Bazley's bounds for two particles on a 3-sphere, with inverse-quartic repulsion

Two spin-½ fermions on the surface of a 3-sphere in ℝ⁴ have H = −½(∇₁² + ∇₂²) + V, with V = 10/r⁴ along the chord r, for unit radius. E is the lowest level of symmetry ³Pᵉ, whose states are functions of r times x₁y₂ − x₂y₁.

Bounds are rounded outwards (lower ones down, upper ones up); a tiny safety margin can shift even round values. Gaps come from the printed numbers.

Write the state as f(r) times the free state with orbital momenta 1 and 1. On f, H = 3 + K + V, and means ⟨…⟩ have the weight r⁴(4 − r²)^(3/2) on [0, 2]. Here Krᵏ = ¼k(k + 8) rᵏ − k(k + 3) rᵏ⁻², so Kr² = −10 + 5r². ⟨Krᵏ⟩ = 0 gives ⟨r⁻⁴⟩ = 1, ⟨r⁻²⟩ = 2/3, ⟨r²⟩ = 2, ⟨r⁴⟩ = 14/3, ⟨r⁶⟩ = 12 and ⟨r⁸⟩ = 33.

K has eigenfunctions f₀ = 1 and f₁ = 1 − (1/2)r², at 0 and 5, and ⟨f₁²⟩ = ⟨1 − r² + (1/4)r⁴⟩ = 1 − 2 + 7/6 = 1/6. If P projects on the first n, Schwarz's inequality gives Bazley's V ≥ P(PV⁻¹P)⁻¹P. K plus this smaller operator is an n × n matrix with all other levels untouched, so its levels are lower bounds. V⁻¹ = r⁴/10 needs
⟨f₀|r⁴|f₀⟩ = ⟨r⁴⟩ = 14/3
⟨f₀|r⁴|f₁⟩ = ⟨r⁴ − (1/2)r⁶⟩ = 14/3 − 6 = −4/3
⟨f₁|r⁴|f₁⟩ = ⟨r⁴ − r⁶ + (1/4)r⁸⟩ = 14/3 − 12 + 33/4 = 11/12.
Normalized, V⁻¹ ≈ [[0.4667, −0.3266], [−0.3266, 0.5500]], which is inverted before rounding.
n = 1 gives the level 10/(14/3) ≈ 2.143 < 5, so E − 3 ≥ 2.142.
For n = 2, inverting and adding K gives [[3.6667, 2.1773], [2.1773, 8.1111]], with lowest eigenvalue 5.8889 − √(2.2222² + 2.1773²) ≈ 2.778 < 12, so E − 3 ≥ 2.777.

From above, ⟨1/r⁴ − (1/2)/r²⟩ = 1 − 1/3 = 2/3 and ⟨1/r⁴ − 1/r² + 1/4⟩ = 1 − 2/3 + 1/4 = 7/12 give the Ritz matrix [[10.000, 16.330], [16.330, 40.000]], with lowest eigenvalue 25 − √(15² + 16.330²) ≈ 2.826. Here are the bounds on E − 3, with gaps relative to V's shift of this level, about 2.80.
n | lower | upper | gap
1 | 2.142 | 10.001 | 281%
2 | 2.777 | 2.827 | 1.8%
4 | 2.801 | 2.814 | 0.46%
8 | 2.80417 | 2.80429 | 0.0043%
16 | 2.80425939 | 2.80425996 | 2.0×10⁻⁵%
32 | 2.80425982654 | 2.80425982667 | 4.6×10⁻⁹%
Altogether 5.80425982654 ≤ E ≤ 5.80425982667.